Raising a lower bound with T1 and T2 operators, a few at a time: 5 electrons in 5 orbitals of the radical cation of pyridazine

C₄H₄N₂⁺, the radical cation of pyridazine (SMILES c1ccnnc1, with its heavy atoms numbered from the left). It lies in the yz plane. Bond lengths in Å: C3–N4, N5–C6 1.31; N4–N5 1.23. We keep 5 electrons in 5 localized ROHF/6-31G orbitals of the doublet, and freeze the other 36. Filled in the mean field: 1 = πx(C3–N4), 2 = πx(N5–C6). Half filled: 3 = π*(N4–N5). Empty: 4 = πx*(C3–N4), 5 = πx*(N5–C6).

Let a_p and b_p remove an up and a down electron from orbital p, and E_pq = a_p†a_q + b_p†b_q. Then H = Σ h_pq E_pq + ½ Σ (pq|rs) (E_pq E_rs − δ_qr E_ps) is defined by these rounded integrals, with h_pq = h_qp and (pq|rs) = (qp|rs) = (rs|pq). Any others are set to zero. That can drop small repulsion integrals, apart from their mean field, which we add to h. With that and the rounding, this H is only a model of the active space. Energies are in millihartree.
h11 = −2173, h22 = −2173, h33 = −2242, h44 = −1640, h55 = −1640, h12 = −245, h14 = 195, h15 = 18, h24 = −18, h25 = −195, h45 = −119
(11|11) = 461, (11|22) = 306, (11|33) = 390, (11|44) = 432, (11|55) = 286, (22|22) = 461, (22|33) = 390, (22|44) = 286, (22|55) = 432, (33|33) = 519, (33|44) = 351, (33|55) = 351, (44|44) = 467, (44|55) = 262, (55|55) = 467
(12|12) = 34, (13|13) = 15, (14|14) = 110, (15|15) = 38, (23|23) = 15, (24|24) = 38, (25|25) = 110, (34|34) = 15, (35|35) = 15, (45|45) = 30
(11|12) = 39, (11|14) = −61, (11|15) = −55, (11|24) = −45, (11|25) = 26, (11|45) = 42, (22|12) = 39, (22|14) = −26, (22|15) = 45, (22|24) = 55, (22|25) = 61, (22|45) = 42, (33|12) = 63, (33|14) = −78, (33|15) = −12, (33|24) = 12, (33|25) = 78, (33|45) = 67, (44|12) = 12, (44|14) = 6, (44|15) = −52, (44|24) = −54, (44|25) = 28, (44|45) = 19, (55|12) = 12, (55|14) = −28, (55|15) = 54, (55|24) = 52, (55|25) = −6, (55|45) = 19
(12|14) = −42, (12|15) = −7, (12|24) = 7, (12|25) = 42, (12|45) = 29, (13|23) = 5, (13|34) = −10, (13|35) = −2, (14|15) = 16, (14|24) = −6, (14|45) = −38, (15|24) = 31, (15|25) = −6, (15|45) = −6, (23|34) = 2, (23|35) = 10, (24|25) = 16, (24|45) = 6, (25|45) = 38, (34|35) = 9

E₀ is the lowest energy of this finite-basis H for N↑ = 3 up and N↓ = 2 down electrons. Write u_p = a_p†a_p and d_p = b_p†b_p for the occupations. ⟨H⟩ is linear in the moments, the expectation values of normal-ordered products, which make up the reduced density matrices (RDMs). As H is real, we can take the state to be real, so that a product and its adjoint have the same moment. Minimizing ⟨H⟩ over all values of the moments that meet a chosen set of necessary conditions is a semidefinite program, and gives a lower bound (the variational 2-RDM method, or bootstrap).

The N-representability conditions that we impose are:
- Sum rules: ⟨(N↑ − 3)X⟩ = ⟨(N↓ − 2)X⟩ = 0, where X is 1, a_p†a_q or b_p†b_q.
- The square O†O has ⟨O†O⟩ ≥ 0 for every real combination O of the operators in a chosen basis, so that their moment matrix ⟨A†B⟩ is positive semidefinite. It has a block for each way of changing N↑ and N↓: a†a (with b†b and 1), a†b, b†a, aa, ba, bb, a†a†, a†b†, b†b†, a, b, a† and b†. Complete blocks give the P (pair), Q (hole pair) and G (particle–hole) conditions.

For a cubic operator O, the three-body terms cancel in the anticommutator {O†, O} = O†O + OO†, which we take as its square. So ⟨{O†, O}⟩ ≥ 0 is one more condition on the same moments (Erdahl). Cubic operators in the basis get blocks of their own, with entries ⟨{A†, B}⟩. The blocks are a†aa (with b†ba), b†bb (with a†ba), a†bb and b†aa, which if complete give the T2 condition, and aaa, baa, bba and bbb, which give T1.

This H is small enough to diagonalize, so we do that first. To make a trial state, we take the main kets of the exact lowest state, and optimize and round their amplitudes. This trial state, which we don't normalize, gives an upper bound. In its kets, pq creates the singlet pair a_p†b_q† + a_q†b_p†, pp creates a_p†b_p†, and a lone p creates a_p†.
ψ = 500|11 22 3⟩ − 65|11 55 3⟩ − 65|22 44 3⟩ − 25|15 24 3⟩ + 13|11 35 2⟩ − 13|22 34 1⟩ − 12|11 44 3⟩ − 12|12 44 3⟩ − 12|22 55 3⟩ − 11|12 55 3⟩ + 10|44 55 3⟩ − 8|14 25 3⟩ − 2|11 23 4⟩ + 2|11 35 4⟩ + 2|13 22 5⟩ − 2|13 44 2⟩ + 2|13 55 2⟩ + 2|22 34 5⟩ + 2|34 55 1⟩ − 2|35 44 2⟩
Its energy is U ≈ −7362.858, and its correlation energy, counted from its first ket, is 37. The orbitals hold 1.95, 1.95, 1.00, 0.04 and 0.05 electrons, each rounded separately. By the gap we mean U minus the lower bound, and by a gain or loss a rise or fall of the lower bound. We also use E₀ to judge our progress and decide when to stop.

We start with every linear and quadratic operator in the basis. The bound is then −7365.792.

At each step we look for single operators or small groups that would rule out the current minimizer, and shortlist them, mainly by cheap estimates that use ψ. We try each candidate by solving again, and keep the one that raises the bound most per operator. Those that we show or work through are picked afterwards: the winner, and a sample that favours large gains and violations. Choices are made before rounding, and ties or very near ties are broken arbitrarily. Gains, losses and computed bounds follow from the rounded gaps, so a very small gain or loss shows as zero. Moments, matrix entries, weights and other diagnostics are each rounded from unrounded values, so they can disagree in the last digits, or show as zero when small. Numbers are computed in floating point unless they are called proved. Proved bounds are rounded outwards, and the windows between them come from the printed numbers, as do percentages. By the minimizer we mean the optimal moments, taken near their analytic centre if they aren't unique.

The dual solution is a certificate: it writes ⟨H⟩ as the bound plus nonnegative terms, such as weighted squares. A term's slack is its value in ψ, so the slacks add up to the gap and show where the bound, or ψ, falls short. In a tight certificate, an operator's square can therefore have a large weight only if the operator nearly annihilates ψ. A certificate's split into squares isn't unique, so squares that we quote in different places can come from different splits.

Step 1. The gap is 2.934. We try 28 candidates, and show 6.
Slack in each block or other part of the certificate, leaving out any that rounds to zero: a†a 0.97, a†b 0.74, b†a 0.12, ba 0.51, bb 0.12, a†a† 0.18, a†b† 0.29.
Terms with most slack, taking at most one from each block: the square of a5†b5 + 0.96 a4†b4 + 0.73 a1†b1 + 0.7 a2†b2 + … with weight 45 has 0.34; the square of d4 + 0.96 u1 + 0.91 u4 − 3.09 + … with weight 82 has 0.30.
The off-diagonal moments that lower the minimizer's energy most, relative to ψ, are ⟨a1†b1†b4a4⟩ = −0.134 (−0.127 in ψ; coefficient 220 in ⟨H⟩, counting every term with this moment), ⟨a2†b2†b5a5⟩ = −0.134 (−0.127 in ψ; coefficient 220 in ⟨H⟩) and ⟨b2†b5⟩ = −0.0222 (−0.0245 in ψ; coefficient −390 in ⟨H⟩).
Gains from some candidates: a1†b4b3, a2†b5b3, a4†b3b1 and a5†b3b2 → 0.183; b4†a4a2, b4†a5a2, b5†a4a1 and b5†a5a1 → 0.178; b3a3a1 and b3a3a2 → 0.033; b4a4a1, b4a5a1 and b5a4a2 → 0.114; b4a5a1 → 0.003; b3b2a3 → 0.000.
A larger group can help where its members can't. So when progress is slow, we may also add many of a block's operators at once, and repeatedly drop those that the certificate needs least. Of the groups along the way that are small enough for one step (never over 14) and keep over 15% of the gain that the pruning starts with, we take the one that gains most per operator. Blocks that are hardly violated or lack fewer than four operators are left out. A dash means that the operators added gain too little to be worth pruning, or that pruning left no such group. In blocks a†aa and b†bb the pruning starts from only 64 of the missing operators.
block | lowest eigenvalue if complete | missing operators | gain from all | group left by pruning | its gain | per operator
a†aa | −0.0081 | 175 | 2.867 | a1†a5a2, a2†a4a1, b1†b5a2, b2†b4a1, b4†b1a1, d4a4, d4a5, b4†b5a5, b5†b2a2, b5†b4a4, d5a4, d5a5 | 0.486 | 0.041
b†bb | −0.0091 | 175 | 2.868 | u1b4, u1b5, u2b4, u2b5, a4†b1a1, a4†b5a5, a5†b2a2, a5†b4a4, d1b5, d2b4, d4b5, d5b4 | 0.341 | 0.028
a†bb | −0.0051 | 50 | 1.620 | a1†b2b1, a1†b4b3, a2†b2b1, a2†b5b3, a3†b4b3, a3†b5b3, a4†b3b1, a4†b4b1, a4†b5b1, a4†b5b2, a5†b4b1, a5†b3b2, a5†b4b2, a5†b5b2 | 0.675 | 0.048
b†aa | −0.0051 | 50 | 1.720 | b1†a4a2, b1†a4a3, b2†a4a1, b2†a5a1, b2†a5a2, b2†a5a3, b3†a3a2, b4†a3a1, b5†a2a1, b5†a3a2 | 0.379 | 0.038
baa | −0.0053 | 50 | 2.321 | b4a4a1, b5a5a1, b5a4a2, b4a5a2, b2a5a4 | 0.368 | 0.074
bba | −0.0051 | 50 | 2.228 | b4b1a1, b4b2a1, b5b3a1, b4b1a2, b5b2a2, b4b3a2, b5b4a3, b3b2a4, b3b1a5, b5b4a5 | 0.446 | 0.045
We keep b4a4a1, b5a5a1, b5a4a2, b4a5a2 and b2a5a4.

Step 2. The gap is 2.566. We try 30 candidates, and show 6.
Gains from some candidates: a1†b3a3 → 0.001; b1a2a1 → 0.078; b4a4a2 and b1a5a4 → 0.086; b1a5a4 → 0.031; b5b1a1 and b5b2a2 → 0.104; b4b3a3 → 0.006.
We again add many operators at once and prune them. In blocks a†aa and b†bb the pruning starts from only 64 of the missing operators.
block | lowest eigenvalue if complete | missing operators | gain from all | group left by pruning | its gain | per operator
a†aa | −0.0076 | 175 | 2.499 | a2†a4a1, u2a5, u3a4, d1a4, d1a5, b1†b2a5, d2a4, b4†b1a1, d4a5, b5†b1a2, b5†b2a2, b5†b4a4, b5†b4a5, d5a5 | 0.234 | 0.017
b†bb | −0.0076 | 175 | 2.500 | – | – | –
a†bb | −0.0056 | 50 | 1.324 | a3†b4b3, a3†b5b3, a4†b4b1, a4†b5b1, a5†b4b2, a5†b5b2 | 0.285 | 0.048
b†aa | −0.0035 | 50 | 1.414 | b1†a4a1, b1†a4a2, b1†a4a3, b2†a4a1, b2†a5a1, b2†a5a2, b2†a5a3, b3†a3a1, b3†a3a2, b4†a2a1, b4†a3a1, b5†a2a1, b5†a3a2 | 0.373 | 0.029
baa | −0.0039 | 45 | 1.953 | b2a2a1, b4a2a1, b5a2a1, b1a4a1, b5a4a1, b2a5a1, b4a5a1, b1a4a2, b4a4a2, b2a5a2, b5a5a2, b1a5a4, b4a5a4, b5a5a4 | 1.393 | 0.100
bba | −0.0050 | 50 | 1.986 | b4b1a1, b4b2a1, b5b3a1, b5b1a2, b5b2a2, b4b3a2, b5b4a3, b3b2a4, b5b4a4, b3b1a5, b5b4a5 | 0.376 | 0.034
We keep b2a2a1, b4a2a1, b5a2a1, b1a4a1, b5a4a1, b2a5a1, b4a5a1, b1a4a2, b4a4a2, b2a5a2, b5a5a2, b1a5a4, b4a5a4 and b5a5a4.

If a square averages to −v at the minimizer, forcing it up to zero should raise the bound by about kv²/2, where k is its stiffness. A new operator often gains more than that, since it allows other squares too. One extra solve gives the stiffness of every square: 1/k = gᵀ(∇²Φ)⁻¹g, where g is the gradient of that average with respect to the independent moments, and Φ = −μ Σ log det is the interior-point solver's barrier, summed over the blocks and scalar inequalities, at the central path's point with μ = gap/200.

Step 3. The gap is 1.173. We try 15 candidates, and show 9.
(a) The minimizer has ⟨d1d4⟩ = 0.0024 (0.0033 in ψ). For A = b4b1a1 and B = b4b2a2,
⟨{A†, A}⟩ = 1 − ⟨u1⟩ − ⟨d1⟩ − ⟨d4⟩ + ⟨u1d1⟩ + ⟨u1d4⟩ + ⟨d1d4⟩ = 0.0004
⟨{A†, B}⟩ = ⟨a1†b1†b2a2⟩ = 0.0062, ⟨{B†, B}⟩ = 1 − ⟨u2⟩ − ⟨d2⟩ − ⟨d4⟩ + ⟨u2d2⟩ + ⟨u2d4⟩ + ⟨d2d4⟩ = 0.032
So O = A − 0.2B has ⟨{O†, O}⟩ = −0.00080, against 0.000057 in ψ.
Adding b4b1a1 and b4b2a2 would give the enlarged matrix the lowest eigenvalue −0.00080, whose eigenvector's square has stiffness 100000, which suggests a gain of 0.032. They gain 0.045, though neither helps alone.
(b) The minimizer has ⟨d2d5⟩ = 0.0024 (0.0034 in ψ). For A = b5b2a2 and B = b5b1a1,
⟨{A†, A}⟩ = 1 − ⟨u2⟩ − ⟨d2⟩ − ⟨d5⟩ + ⟨u2d2⟩ + ⟨u2d5⟩ + ⟨d2d5⟩ = 0.0003
⟨{A†, B}⟩ = ⟨a1†b1†b2a2⟩ = 0.0062, ⟨{B†, B}⟩ = 1 − ⟨u1⟩ − ⟨d1⟩ − ⟨d5⟩ + ⟨u1d1⟩ + ⟨u1d5⟩ + ⟨d1d5⟩ = 0.032
So O = A − 0.2B has ⟨{O†, O}⟩ = −0.00090, against 0.000057 in ψ.
Adding b5b1a1 and b5b2a2 would give eigenvalue −0.00084 and stiffness 93000, so we expect 0.033. They gain 0.044, though neither helps alone.
(c) The minimizer has ⟨u4⟩ = 0.0252 (0.0225 in ψ). For A = b4a4a1, B = b4a5a2, C = b4a4a2 and D = b1a2a1,
⟨{A†, A}⟩ = 1 − ⟨u1⟩ − ⟨u4⟩ − ⟨d4⟩ + ⟨u1u4⟩ + ⟨u1d4⟩ + ⟨u4d4⟩ = 0.00192
⟨{A†, B}⟩ = ⟨a1†a4†a5a2⟩ = −0.00248, ⟨{B†, B}⟩ = 1 − ⟨u2⟩ − ⟨u5⟩ − ⟨d4⟩ + ⟨u2u5⟩ + ⟨u2d4⟩ + ⟨u5d4⟩ = 0.0056
⟨{A†, C}⟩ = −⟨a1†a2⟩ + ⟨u4a1†a2⟩ + ⟨d4a1†a2⟩ = −0.00027, ⟨{B†, C}⟩ = −⟨a4†a5⟩ + ⟨u2a4†a5⟩ + ⟨d4a4†a5⟩ = 0.0001, ⟨{C†, C}⟩ = 1 − ⟨u2⟩ − ⟨u4⟩ − ⟨d4⟩ + ⟨u2u4⟩ + ⟨u2d4⟩ + ⟨u4d4⟩ = 0.0331
⟨{A†, D}⟩ = ⟨a2†b1†b4a4⟩ = 0.0219, ⟨{B†, D}⟩ = −⟨a1†b1†b4a5⟩ = 0.0038, ⟨{C†, D}⟩ = −⟨a1†b1†b4a4⟩ = 0.129, ⟨{D†, D}⟩ = 1 − ⟨u1⟩ − ⟨u2⟩ − ⟨d1⟩ + ⟨u1u2⟩ + ⟨u1d1⟩ + ⟨u2d1⟩ = 0.95
So O = A + 0.4B + 0.2C − 0.05D has ⟨{O†, O}⟩ = −0.00048, against 0.00012 in ψ.
Adding b1a2a1 would give eigenvalue −0.00090 and stiffness 190000, so we expect 0.077. It gains 0.095.
Gains from other candidates: b3a3a1 → 0.018; b2a4a1 → 0.067; b3a3a2 → 0.009; b1a5a2 → 0.087; b3a4a3 → 0.008; b3a5a3 → 0.006.
We keep b1a2a1, which takes three electrons from πx(C3–N4) and πx(N5–C6).

Step 4. The gap is 1.078. We try 14 candidates, and show 8.
Terms with most slack: the square of u1 − 0.96 u2 + 0.94 d4 − 0.92 a1†a2 + … with weight 18 has 0.13; the square of a3†b3 − 0.25 a4†b4 − 0.23 a5†b5 − 0.22 a2†b2 + … with weight 117 has 0.11.
(a) The minimizer has ⟨d1d4⟩ = 0.0025 (0.0033 in ψ). For A = b4b1a1 and B = b4b2a2,
⟨{A†, A}⟩ = 1 − ⟨u1⟩ − ⟨d1⟩ − ⟨d4⟩ + ⟨u1d1⟩ + ⟨u1d4⟩ + ⟨d1d4⟩ = 0.0004
⟨{A†, B}⟩ = ⟨a1†b1†b2a2⟩ = 0.0062, ⟨{B†, B}⟩ = 1 − ⟨u2⟩ − ⟨d2⟩ − ⟨d4⟩ + ⟨u2d2⟩ + ⟨u2d4⟩ + ⟨d2d4⟩ = 0.032
So O = A − 0.2B has ⟨{O†, O}⟩ = −0.00080, against 0.000057 in ψ.
Adding b4b1a1 and b4b2a2 would give eigenvalue −0.00072 and stiffness 96000, so we expect 0.025. They gain 0.036, though neither helps alone.
(b) The minimizer has ⟨d2d5⟩ = 0.0025 (0.0034 in ψ). For A = b5b2a2 and B = b5b1a1,
⟨{A†, A}⟩ = 1 − ⟨u2⟩ − ⟨d2⟩ − ⟨d5⟩ + ⟨u2d2⟩ + ⟨u2d5⟩ + ⟨d2d5⟩ = 0.0004
⟨{A†, B}⟩ = ⟨a1†b1†b2a2⟩ = 0.0062, ⟨{B†, B}⟩ = 1 − ⟨u1⟩ − ⟨d1⟩ − ⟨d5⟩ + ⟨u1d1⟩ + ⟨u1d5⟩ + ⟨d1d5⟩ = 0.032
So O = A − 0.2B has ⟨{O†, O}⟩ = −0.00080, against 0.000057 in ψ.
Adding b5b1a1 and b5b2a2 would give eigenvalue −0.00072 and stiffness 96000, so we expect 0.025. They gain 0.036, though neither helps alone.
(c) The minimizer has ⟨u1a4†a5⟩ = −0.0023 (−0.0007 in ψ; coefficient 52 in ⟨H⟩) and ⟨d2a4†a5⟩ = −0.0023 (−0.0008 in ψ; coefficient 84 in ⟨H⟩). For A = b2a5a1, B = b2a4a1, C = b4a5a4 and D = b5a5a4,
⟨{A†, A}⟩ = 1 − ⟨u1⟩ − ⟨u5⟩ − ⟨d2⟩ + ⟨u1u5⟩ + ⟨u1d2⟩ + ⟨u5d2⟩ = 0.00198
⟨{A†, B}⟩ = −⟨a4†a5⟩ + ⟨u1a4†a5⟩ + ⟨d2a4†a5⟩ = −0.00104, ⟨{B†, B}⟩ = 1 − ⟨u1⟩ − ⟨u4⟩ − ⟨d2⟩ + ⟨u1u4⟩ + ⟨u1d2⟩ + ⟨u4d2⟩ = 0.00642
⟨{A†, C}⟩ = ⟨a1†b2†b4a4⟩ = 0.0184, ⟨{B†, C}⟩ = −⟨a1†b2†b4a5⟩ = 0.0501, ⟨{C†, C}⟩ = 1 − ⟨u4⟩ − ⟨u5⟩ − ⟨d4⟩ + ⟨u4u5⟩ + ⟨u4d4⟩ + ⟨u5d4⟩ = 0.955
⟨{A†, D}⟩ = ⟨a1†b2†b5a4⟩ = −0.0156, ⟨{B†, D}⟩ = −⟨a1†b2†b5a5⟩ = −0.0217, ⟨{C†, D}⟩ = −⟨b4†b5⟩ + ⟨u4b4†b5⟩ + ⟨u5b4†b5⟩ = 0.001, ⟨{D†, D}⟩ = 1 − ⟨u4⟩ − ⟨u5⟩ − ⟨d5⟩ + ⟨u4u5⟩ + ⟨u4d5⟩ + ⟨u5d5⟩ = 0.95
So O = A + 0.7B − 0.05C + 0.03D has ⟨{O†, O}⟩ = −0.00029, against 0.00069 in ψ.
Adding b2a4a1 would give eigenvalue −0.0012 and stiffness 65000, so we expect 0.047. It gains 0.088.
Gains from other candidates: b1a5a1 → 0.070; b2a4a2 → 0.070; b1a5a2 → 0.088; b3a4a3 → 0.002; b3a5a3 → 0.002.
We keep b2a4a1, which takes three electrons from πx(C3–N4), πx(N5–C6) and πx*(C3–N4). Since b2a4a1 takes an electron from the nearly empty πx*(C3–N4), and its adjoint puts an electron into the nearly full πx(C3–N4), both nearly annihilate ψ, and its square averages to only 0.0066 there. The new certificate has b2a4a1 in the square of b4a2a1 − 0.98 b2a4a1 − 0.75 b1a4a2 − 0.75 b5a4a2 + …, with weight 33, and its cross terms with b2a4a1 supply 49 of the coefficient 68 of ⟨a1†b2†b1a2⟩ in ⟨H⟩.

Step 5. The gap is 0.990. We try 12 candidates, and show 7.
(a) The minimizer has ⟨u1d4⟩ = 0.0027 (0.0031 in ψ). For A = b4a2a1, B = b1a5a1 and C = b1a2a1,
⟨{A†, A}⟩ = 1 − ⟨u1⟩ − ⟨u2⟩ − ⟨d4⟩ + ⟨u1u2⟩ + ⟨u1d4⟩ + ⟨u2d4⟩ = 0.00246
⟨{A†, B}⟩ = ⟨a2†b4†b1a5⟩ = −0.00842, ⟨{B†, B}⟩ = 1 − ⟨u1⟩ − ⟨u5⟩ − ⟨d1⟩ + ⟨u1u5⟩ + ⟨u1d1⟩ + ⟨u5d1⟩ = 0.0320
⟨{A†, C}⟩ = −⟨b1†b4⟩ + ⟨u1b1†b4⟩ + ⟨u2b1†b4⟩ = 0.0233, ⟨{B†, C}⟩ = −⟨a2†a5⟩ + ⟨u1a2†a5⟩ + ⟨d1a2†a5⟩ = 0.007, ⟨{C†, C}⟩ = 1 − ⟨u1⟩ − ⟨u2⟩ − ⟨d1⟩ + ⟨u1u2⟩ + ⟨u1d1⟩ + ⟨u2d1⟩ = 0.95
So O = A + 0.3B − 0.03C has ⟨{O†, O}⟩ = −0.00038, against 0.00012 in ψ.
Adding b1a5a1 would give eigenvalue −0.00091 and stiffness 120000, so we expect 0.050. It gains 0.088.
(b) The minimizer has ⟨u4⟩ = 0.0248 (0.0225 in ψ) and ⟨u2a4†a5⟩ = −0.0022 (−0.0007 in ψ; coefficient 52 in ⟨H⟩). For A = b1a4a2, B = b1a5a2, C = b5a5a4 and D = b4a5a4,
⟨{A†, A}⟩ = 1 − ⟨u2⟩ − ⟨u4⟩ − ⟨d1⟩ + ⟨u2u4⟩ + ⟨u2d1⟩ + ⟨u4d1⟩ = 0.00173
⟨{A†, B}⟩ = −⟨a4†a5⟩ + ⟨u2a4†a5⟩ + ⟨d1a4†a5⟩ = −0.00104, ⟨{B†, B}⟩ = 1 − ⟨u2⟩ − ⟨u5⟩ − ⟨d1⟩ + ⟨u2u5⟩ + ⟨u2d1⟩ + ⟨u5d1⟩ = 0.00611
⟨{A†, C}⟩ = −⟨a2†b1†b5a5⟩ = −0.0180, ⟨{B†, C}⟩ = ⟨a2†b1†b5a4⟩ = −0.0492, ⟨{C†, C}⟩ = 1 − ⟨u4⟩ − ⟨u5⟩ − ⟨d5⟩ + ⟨u4u5⟩ + ⟨u4d5⟩ + ⟨u5d5⟩ = 0.96
⟨{A†, D}⟩ = −⟨a2†b1†b4a5⟩ = 0.0156, ⟨{B†, D}⟩ = ⟨a2†b1†b4a4⟩ = 0.022, ⟨{C†, D}⟩ = −⟨b4†b5⟩ + ⟨u4b4†b5⟩ + ⟨u5b4†b5⟩ = 0.00, ⟨{D†, D}⟩ = 1 − ⟨u4⟩ − ⟨u5⟩ − ⟨d4⟩ + ⟨u4u5⟩ + ⟨u4d4⟩ + ⟨u5d4⟩ = 0.95
So O = A + 0.7B + 0.05C − 0.03D has ⟨{O†, O}⟩ = −0.00058, against 0.00076 in ψ.
Adding b1a5a2 would give eigenvalue −0.0014 and stiffness 58000, so we expect 0.057. It gains 0.109.
Gains from other candidates: b2a3a1, b3a5a1 and b4a5a3 → 0.043; b3a3a1 → 0.015; b3a5a3 → 0.001; b4b1a1 and b4b2a2 → 0.051; b4b1a1, b4b2a2 and b4b1a4 → 0.065.
We keep b1a5a2, which takes three electrons from πx(C3–N4), πx(N5–C6) and πx*(N5–C6). Since b1a5a2 takes an electron from the nearly empty πx*(N5–C6), and its adjoint puts an electron into the nearly full πx(C3–N4), both nearly annihilate ψ, and its square averages to only 0.0066 there. The new certificate has b1a5a2 in the square of b1a5a2 + 0.73 b5a2a1 − 0.67 b2a5a2 + 0.58 b1a4a1 + …, with weight 44.

Step 6. The gap is 0.881. We try 12 candidates, and show 6.
(a) The minimizer has ⟨d1d4⟩ = 0.0025 (0.0033 in ψ). For A = b4b1a1 and B = b4b2a2,
⟨{A†, A}⟩ = 1 − ⟨u1⟩ − ⟨d1⟩ − ⟨d4⟩ + ⟨u1d1⟩ + ⟨u1d4⟩ + ⟨d1d4⟩ = 0.0003
⟨{A†, B}⟩ = ⟨a1†b1†b2a2⟩ = 0.0060, ⟨{B†, B}⟩ = 1 − ⟨u2⟩ − ⟨d2⟩ − ⟨d4⟩ + ⟨u2d2⟩ + ⟨u2d4⟩ + ⟨d2d4⟩ = 0.032
So O = A − 0.2B has ⟨{O†, O}⟩ = −0.00082, against 0.000057 in ψ.
Adding b4b1a1 and b4b2a2 would give eigenvalue −0.00078 and stiffness 100000, so we expect 0.030. They gain 0.039, though neither helps alone.
(b) The minimizer has ⟨u1d4⟩ = 0.0027 (0.0031 in ψ). For A = b4a2a1, B = b1a5a1 and C = b1a2a1,
⟨{A†, A}⟩ = 1 − ⟨u1⟩ − ⟨u2⟩ − ⟨d4⟩ + ⟨u1u2⟩ + ⟨u1d4⟩ + ⟨u2d4⟩ = 0.00242
⟨{A†, B}⟩ = ⟨a2†b4†b1a5⟩ = −0.00842, ⟨{B†, B}⟩ = 1 − ⟨u1⟩ − ⟨u5⟩ − ⟨d1⟩ + ⟨u1u5⟩ + ⟨u1d1⟩ + ⟨u5d1⟩ = 0.0320
⟨{A†, C}⟩ = −⟨b1†b4⟩ + ⟨u1b1†b4⟩ + ⟨u2b1†b4⟩ = 0.0236, ⟨{B†, C}⟩ = −⟨a2†a5⟩ + ⟨u1a2†a5⟩ + ⟨d1a2†a5⟩ = 0.007, ⟨{C†, C}⟩ = 1 − ⟨u1⟩ − ⟨u2⟩ − ⟨d1⟩ + ⟨u1u2⟩ + ⟨u1d1⟩ + ⟨u2d1⟩ = 0.95
So O = A + 0.3B − 0.03C has ⟨{O†, O}⟩ = −0.00044, against 0.00012 in ψ.
Adding b1a5a1 would give eigenvalue −0.00078 and stiffness 110000, so we expect 0.033. It gains 0.052.
Gains from other candidates: b2a3a1, b3a5a1 and b4a5a3 → 0.026; b3a3a2 → 0.017; b2a4a2 → 0.052; b3a4a3 → 0.002.
We keep b1a5a1, which takes three electrons from πx(C3–N4) and πx*(N5–C6).

Step 7. The gap is 0.829. We try 13 candidates, and show 7.
add | lowest eigenvector of the enlarged matrix | eigenvalue −v | eigenvector's square in ψ | k | kv²/2 | gain
b1a3a2, b3a4a2, b5a4a3 | b5a4a3 + 0.3 b3a4a2 − 0.06 b1a3a2 | −0.0010 | 0.00073 | 55000 | 0.028 | 0.025
b3a3a2 | 0.6 b5a4a2 + 0.5 b3a3a2 + 0.4 b5a2a1 + 0.3 b4a5a2 + … | −0.00054 | 0.000043 | 39000 | 0.006 | 0.018
b2a4a2 | 0.7 b5a2a1 + 0.4 b1a4a2 − 0.3 b2a4a2 + 0.3 b1a5a4 + … | −0.00082 | 0.00011 | 120000 | 0.040 | 0.062
b3a5a3 | 0.5 b3a5a3 − 0.5 b2a5a4 − 0.4 b5a5a2 − 0.3 b5a5a1 + … | −0.00024 | 0.000056 | 17000 | <0.001 | 0.001
b4b1a1, b5b2a1 | 0.9 b4b1a1 + 0.3 b5b2a1 | −0.00047 | 0.00017 | 130000 | 0.014 | 0.015
b5b1a1, b5b2a2 | b5b2a2 − 0.2 b5b1a1 | −0.00084 | 0.000043 | 110000 | 0.039 | 0.051
b4b1a2, b5b2a2 | 0.9 b5b2a2 + 0.3 b4b1a2 | −0.00055 | 0.00018 | 140000 | 0.021 | 0.024
We keep b2a4a2, which takes three electrons from πx(N5–C6) and πx*(C3–N4). The new certificate has b2a4a2 in the square of b5a5a2 − 0.85 b5a2a1 − 0.75 b1a5a4 + 0.5 b2a4a2 + …, with weight 56.

Step 8. The gap is 0.767. We try 13 candidates, and show 4.
Terms with most slack: the square of u1 − 0.98 u2 + 0.94 d1 + 0.94 d4 + … with weight 19 has 0.15; the square of b4b1 + b5b2 − 0.14 b5b1 − 0.14 b4b2 + … with weight 61 has 0.11.
Gains from some candidates: b3a3a1 → 0.017; b1a3a2, b3a4a2 and b5a4a3 → 0.021; b4b1a1 and b4b2a2 → 0.048; b5b1a1 and b5b2a2 → 0.048.
We again add many operators at once and prune them. In blocks a†aa and b†bb the pruning starts from only 64 of the missing operators.
block | lowest eigenvalue if complete | missing operators | gain from all | group left by pruning | its gain | per operator
a†aa | −0.0034 | 175 | 0.701 | – | – | –
b†bb | −0.0029 | 175 | 0.703 | – | – | –
a†bb | −0.0019 | 50 | 0.433 | a3†b5b3, a4†b5b1, a5†b5b2 | 0.105 | 0.035
b†aa | −0.0015 | 50 | 0.195 | b1†a4a1, b1†a4a2, b1†a4a3, b2†a5a1, b2†a5a2, b2†a5a3, b3†a3a1, b3†a3a2, b4†a2a1, b4†a3a1, b4†a3a2, b5†a2a1, b5†a3a1, b5†a3a2 | 0.125 | 0.0089
baa | −0.0017 | 26 | 0.154 | b1a3a1, b2a3a1, b3a4a1, b1a3a2, b2a3a2, b3a5a2, b4a4a3, b5a5a3 | 0.117 | 0.015
bba | −0.0019 | 50 | 0.526 | b4b1a1, b5b1a1, b4b2a2, b5b2a2 | 0.112 | 0.028
We keep a3†b5b3, a4†b5b1 and a5†b5b2.

Step 9. The gap is 0.662. We try 29 candidates, and show 9.
Slack by part: a†a 0.22, a†b 0.15, b†a 0.04, ba 0.04, bb 0.08, a†b† 0.01, a†bb 0.06, baa 0.06.
add | eigenvector | −v | in ψ | k | kv²/2 | gain
a2†b4b1 | 0.9 a5†b5b2 − 0.4 a4†b5b1 − 0.2 a2†b4b1 − 0.05 a3†b5b3 | −0.000047 | 0.00045 | 1700000 | 0.002 | 0.006
a2†b5b4 | 0.9 a5†b5b2 − 0.4 a4†b5b1 − 0.05 a3†b5b3 − 0.008 a2†b5b4 | −0.000058 | 0.00042 | 1500000 | 0.003 | 0.007
a3†b4b3, a4†b4b1, a5†b4b2 | 0.9 a4†b4b1 − 0.4 a5†b4b2 + 0.05 a3†b4b3 + … | −0.0014 | 0.00048 | 74000 | 0.073 | 0.082
a4†b2b1 | 0.9 a5†b5b2 − 0.4 a4†b5b1 − 0.05 a3†b5b3 − 0.01 a4†b2b1 | −0.00010 | 0.00040 | 1600000 | 0.008 | 0.013
a4†b5b2 | 0.9 a5†b5b2 − 0.4 a4†b5b1 + 0.2 a4†b5b2 − 0.05 a3†b5b3 | −0.00017 | 0.00060 | 300000 | 0.004 | 0.011
a5†b4b1 | 0.8 a5†b5b2 − 0.4 a4†b5b1 − 0.4 a5†b4b1 − 0.05 a3†b5b3 | −0.00013 | 0.00035 | 360000 | 0.003 | 0.010
b3a3a1 | 0.6 b4a5a1 + 0.4 b3a3a1 + 0.3 b4a2a1 + 0.3 b5a4a1 + … | −0.00032 | 0.000025 | 65000 | 0.003 | 0.014
b3a5a3 | 0.5 b1a5a4 − 0.4 b2a5a1 − 0.4 b3a5a3 − 0.3 b1a5a2 + … | −0.00013 | 0.00010 | 89000 | 0.001 | 0.003
b4b1a1, b4b2a2 | b4b1a1 − 0.2 b4b2a2 | −0.00091 | 0.000043 | 130000 | 0.054 | 0.064
We keep b4b1a1 and b4b2a2. The new certificate has b4b2a2 in the square of b4b1a1 − 0.18 b4b2a2, with weight 130.

Step 10. The gap is 0.598. We try 30 candidates, and show 9.
(a) The minimizer has ⟨a3†b2†b3a5⟩ = −0.034 (−0.025 in ψ; coefficient 20 in ⟨H⟩) and ⟨a4†a5⟩ = −0.0030 (−0.0016 in ψ; coefficient −238 in ⟨H⟩). For A = a5†b5b2, B = a4†b5b1, C = a4†b5b2 and D = a3†b5b3,
⟨{A†, A}⟩ = ⟨u5⟩ − ⟨u5d2⟩ − ⟨u5d5⟩ + ⟨d2d5⟩ = 0.00648
⟨{A†, B}⟩ = −⟨a4†b2†b1a5⟩ = 0.01200, ⟨{B†, B}⟩ = ⟨u4⟩ − ⟨u4d1⟩ − ⟨u4d5⟩ + ⟨d1d5⟩ = 0.0350
⟨{A†, C}⟩ = ⟨a4†a5⟩ − ⟨d2a4†a5⟩ − ⟨d5a4†a5⟩ = −0.00053, ⟨{B†, C}⟩ = −⟨u4b1†b2⟩ + ⟨d5b1†b2⟩ = −0.0002, ⟨{C†, C}⟩ = ⟨u4⟩ − ⟨u4d2⟩ − ⟨u4d5⟩ + ⟨d2d5⟩ = 0.0029
⟨{A†, D}⟩ = −⟨a3†b2†b3a5⟩ = 0.0341, ⟨{B†, D}⟩ = −⟨a3†b1†b3a4⟩ = −0.0375, ⟨{C†, D}⟩ = −⟨a3†b2†b3a4⟩ = 0.0116, ⟨{D†, D}⟩ = ⟨u3⟩ − ⟨u3d3⟩ − ⟨u3d5⟩ + ⟨d3d5⟩ = 0.97
So O = A − 0.4B + 0.3C − 0.05D has ⟨{O†, O}⟩ = −0.00036, against 0.00066 in ψ.
Adding a4†b5b2 would give eigenvalue −0.00031 and stiffness 200000, so we expect 0.010. It gains 0.021.
(b) The minimizer has ⟨d1a1†a4⟩ = −0.003 (0.000 in ψ; coefficient −122 in ⟨H⟩). For A = b4b1a1, B = b4b2a2 and C = b4b1a4,
⟨{A†, A}⟩ = 1 − ⟨u1⟩ − ⟨d1⟩ − ⟨d4⟩ + ⟨u1d1⟩ + ⟨u1d4⟩ + ⟨d1d4⟩ = 0.001064
⟨{A†, B}⟩ = ⟨a1†b1†b2a2⟩ = 0.00588, ⟨{B†, B}⟩ = 1 − ⟨u2⟩ − ⟨d2⟩ − ⟨d4⟩ + ⟨u2d2⟩ + ⟨u2d4⟩ + ⟨d2d4⟩ = 0.0325
⟨{A†, C}⟩ = −⟨a1†a4⟩ + ⟨d1a1†a4⟩ + ⟨d4a1†a4⟩ = −0.00025, ⟨{B†, C}⟩ = ⟨a2†b2†b1a4⟩ = 0.0007, ⟨{C†, C}⟩ = 1 − ⟨u4⟩ − ⟨d1⟩ − ⟨d4⟩ + ⟨u4d1⟩ + ⟨u4d4⟩ + ⟨d1d4⟩ = 0.0018
So O = A − 0.2B + 0.2C has ⟨{O†, O}⟩ = −0.000072, against 0.000081 in ψ.
Adding b4b1a4 would give eigenvalue −0.000074 and stiffness 820000, so we expect 0.002. It gains 0.005.
Gains from other candidates: a1†b4b2 → 0.004; a3†b4b3, a4†b4b1 and a5†b4b2 → 0.034; a5†b4b1 → 0.003; b2a3a1, b3a5a1 and b4a5a3 → 0.044; b3a3a1 → 0.012; b3a3a2 → 0.013; b3a4a3 → 0.005.
We keep a4†b5b2, which takes two electrons from πx(N5–C6) and πx*(N5–C6) and puts one into πx*(C3–N4). The new certificate has a4†b5b2 in the square of a5†b5b2 − 0.39 a4†b5b1 + 0.17 a4†b5b2 − 0.05 a3†b5b3, with weight 116, and its cross terms with a4†b5b2 supply 15 of the coefficient 24 of ⟨u4b1†b2⟩ in ⟨H⟩.

Step 11. The gap is 0.577. We try 30 candidates, and show 6.
add | eigenvector | −v | in ψ | k | kv²/2 | gain
a2†b4b1 | 0.9 a5†b5b2 − 0.4 a4†b5b1 − 0.2 a2†b4b1 + 0.1 a4†b5b2 + … | −0.000045 | 0.00045 | 2000000 | 0.002 | 0.006
a2†b5b4 | 0.9 a5†b5b2 − 0.4 a4†b5b1 + 0.3 a4†b5b2 − 0.016 a2†b5b4 + … | −0.00020 | 0.00037 | 780000 | 0.016 | 0.022
a5†b4b1 | 0.9 a5†b5b2 − 0.4 a4†b5b1 − 0.2 a5†b4b1 + 0.1 a4†b5b2 + … | −0.000029 | 0.00041 | 1100000 | <0.001 | 0.002
b2a3a1, b3a5a1, b4a5a3 | b4a5a3 − 0.3 b3a5a1 − 0.06 b2a3a1 | −0.0010 | 0.00063 | 61000 | 0.031 | 0.033
b3a3a1 | 0.5 b3a3a1 + 0.5 b4a5a1 + 0.5 b4a2a1 + 0.3 b5a4a1 + … | −0.00045 | 0.000032 | 28000 | 0.003 | 0.012
b4b1a4 | b4b1a1 + 0.2 b4b1a4 − 0.2 b4b2a2 | −0.000066 | 0.000064 | 910000 | 0.002 | 0.005
We keep a2†b5b4, which takes two electrons from πx*(C3–N4) and πx*(N5–C6) and puts one into πx(N5–C6).

Step 12. The gap is 0.555. We try 50 candidates, and show 13.
Terms with most slack: the square of a2†a4 + 0.91 a1†a4 + 0.88 a1†a5 + 0.76 a2†a5 + … with weight 36 has 0.06; the square of b4b1 + 0.91 b5b2 − 0.18 b4b2 − 0.14 b5b1 + … with weight 31 has 0.05; the square of a5†b5b2 − 0.4 a4†b5b1 + 0.22 a4†b5b2 − 0.05 a3†b5b3 + … with weight 119 has 0.05.
(a) The minimizer has ⟨d1a1†a4⟩ = −0.003 (0.000 in ψ; coefficient −122 in ⟨H⟩) and ⟨d1d4⟩ = 0.0028 (0.0033 in ψ). For A = b4b1a1, B = b4b2a2 and C = b4b1a4,
⟨{A†, A}⟩ = 1 − ⟨u1⟩ − ⟨d1⟩ − ⟨d4⟩ + ⟨u1d1⟩ + ⟨u1d4⟩ + ⟨d1d4⟩ = 0.001049
⟨{A†, B}⟩ = ⟨a1†b1†b2a2⟩ = 0.00584, ⟨{B†, B}⟩ = 1 − ⟨u2⟩ − ⟨d2⟩ − ⟨d4⟩ + ⟨u2d2⟩ + ⟨u2d4⟩ + ⟨d2d4⟩ = 0.0325
⟨{A†, C}⟩ = −⟨a1†a4⟩ + ⟨d1a1†a4⟩ + ⟨d4a1†a4⟩ = −0.00022, ⟨{B†, C}⟩ = ⟨a2†b2†b1a4⟩ = 0.00068, ⟨{C†, C}⟩ = 1 − ⟨u4⟩ − ⟨d1⟩ − ⟨d4⟩ + ⟨u4d1⟩ + ⟨u4d4⟩ + ⟨d1d4⟩ = 0.0018
So O = A − 0.2B + 0.2C has ⟨{O†, O}⟩ = −0.000057, against 0.000081 in ψ.
Adding b4b1a4 would give eigenvalue −0.000062 and stiffness 970000, so we expect 0.002. It gains 0.004.
(b) The minimizer has ⟨a1†a4⟩ = −0.0063 (−0.0028 in ψ; coefficient 390 in ⟨H⟩) and ⟨d3⟩ = 0.0042 (0.0014 in ψ). For A = b5a2a1, B = b5a4a2, C = b3a3a2 and D = b2a4a2,
⟨{A†, A}⟩ = 1 − ⟨u1⟩ − ⟨u2⟩ − ⟨d5⟩ + ⟨u1u2⟩ + ⟨u1d5⟩ + ⟨u2d5⟩ = 0.00285
⟨{A†, B}⟩ = ⟨a1†a4⟩ − ⟨u2a1†a4⟩ − ⟨d5a1†a4⟩ = −0.00036, ⟨{B†, B}⟩ = 1 − ⟨u2⟩ − ⟨u4⟩ − ⟨d5⟩ + ⟨u2u4⟩ + ⟨u2d5⟩ + ⟨u4d5⟩ = 0.00059
⟨{A†, C}⟩ = −⟨a1†b5†b3a3⟩ = −0.00075, ⟨{B†, C}⟩ = ⟨a3†b3†b5a4⟩ = −0.00045, ⟨{C†, C}⟩ = 1 − ⟨u2⟩ − ⟨u3⟩ − ⟨d3⟩ + ⟨u2u3⟩ + ⟨u2d3⟩ + ⟨u3d3⟩ = 0.00097
⟨{A†, D}⟩ = −⟨a1†b5†b2a4⟩ = 0.0081, ⟨{B†, D}⟩ = −⟨b2†b5⟩ + ⟨u2b2†b5⟩ + ⟨u4b2†b5⟩ = 0.0004, ⟨{C†, D}⟩ = ⟨a3†b3†b2a4⟩ = −0.0004, ⟨{D†, D}⟩ = 1 − ⟨u2⟩ − ⟨u4⟩ − ⟨d2⟩ + ⟨u2u4⟩ + ⟨u2d2⟩ + ⟨u4d2⟩ = 0.032
So O = A + B + 0.9C − 0.2D has ⟨{O†, O}⟩ = −0.00063, against 0.00048 in ψ.
Adding b3a3a2 would give eigenvalue −0.00053 and stiffness 23000, so we expect 0.003. It gains 0.014.
Gains from other candidates: a2†b4b2 → 0.003; a3†b4b3, a4†b4b1 and a5†b4b2 → 0.027; a4†b2b1 → 0.012; a4†b5b4 → 0.006; b2a3a1, b3a5a1 and b4a5a3 → 0.029; b3a3a1 → 0.013; b1a3a2, b3a4a2 and b5a4a3 → 0.004; b3b1a1, b4b1a3 and b4b3a4 → 0.001; b5b4a1 → 0.002; b5b4a2, b2b1a5 and b4b2a5 → 0.007; b5b4a2 and b4b2a5 → 0.007.
We keep b3a3a2, which takes three electrons from πx(N5–C6) and π*(N4–N5).

At step 10 we also tried adding many operators at once and pruning them, but got no better small group. With 32 operators added, the bound is −7363.399 and the gap is 0.541. We stop here to keep the program small.

To judge what completing one block would gain, we can add up kv²/2 over the negative eigenvectors that it would have at the last minimizer:
block | lowest eigenvalue | Σ kv²/2 | gain
a†aa | −0.0031 | 1.4 | 0.475
b†bb | −0.0030 | 1.2 | 0.477
a†bb | −0.0013 | 0.14 | 0.221
b†aa | −0.0012 | 0.10 | 0.115
aaa | 0 | 0 | 0.000
baa | −0.0020 | 0.20 | 0.138
bba | −0.0015 | 0.23 | 0.302
bbb | 0 | 0 | 0.000
Completing every cubic block would leave a gap of 0.061.

To see which of the first 11 choices still matter, we take each out of the final basis in turn:
operators | gain when added | loss if removed now
b4a4a1, b5a5a1, b5a4a2, b4a5a2, b2a5a4 | 0.368 | 0.657
b2a2a1, b4a2a1, b5a2a1, b1a4a1, b5a4a1, b2a5a1, b4a5a1, b1a4a2, b4a4a2, b2a5a2, b5a5a2, b1a5a4, b4a5a4, b5a5a4 | 1.393 | 1.700
b1a2a1 | 0.095 | 0.065
b2a4a1 | 0.088 | 0.141
b1a5a2 | 0.109 | 0.093
b1a5a1 | 0.052 | 0.075
b2a4a2 | 0.062 | 0.067
a3†b5b3, a4†b5b1, a5†b5b2 | 0.105 | 0.160
b4b1a1, b4b2a2 | 0.064 | 0.081
a4†b5b2 | 0.021 | 0.037
a2†b5b4 | 0.022 | 0.022

Call an orbital full if it holds over 1.5 electrons in ψ, empty if under 0.5, and otherwise half-full. This is what the bound loses when a whole class of operators is taken out of the basis, leaving aside the constant and any linear operators:
takes electrons from | puts them into | operators | loss
empty, empty | full | 1 | 0.022
empty, half-full | half-full | 1 | 0.160
empty, full | empty | 3 | 0.160
full, full, full | – | 2 | 0.204
empty, full, full | – | 12 | 1.191
empty, empty, full | – | 10 | 1.567
full, half-full, half-full | – | 1 | 0.014
empty, empty, empty | – | 2 | 0.408

The sum-of-squares certificate for the conditions that we chose, rounded to rational numbers and verified in exact arithmetic, proves E₀ ≥ −7363.400. These are some of its main squares:
weight | operator | slack
177 | b4a4a1 − 0.38 b5a5a2 + 0.29 b4a4a2 + 0.26 b5a4a2 + … | 0.01
155 | b2a5a2 − 0.86 b1a4a1 − 0.33 b5a2a1 − 0.28 b2a5a1 + … | 0.01
148 | b5a5a2 + 0.26 b5a5a1 + 0.26 b4a5a1 + 0.2 b4a2a1 + … | 0.003
140 | b1a5a4 − 0.39 b4a2a1 − 0.39 b4a4a2 − 0.37 b5a4a1 + … | 0.01
127 | b2a5a4 + 0.47 b5a2a1 − 0.4 b1a4a2 + 0.4 b5a5a1 + … | 0.01
120 | a5†b5b2 − 0.4 a4†b5b1 + 0.21 a4†b5b2 − 0.05 a3†b5b3 + … | 0.05

With the trial state, we have proved −7363.400 ≤ E₀ ≤ −7362.858, a window of 0.542, or 1.5% of ψ's correlation energy. Our earlier diagonalization gave E₀ ≈ −7362.916, so the lower bound is off by 0.484 and the upper by 0.058.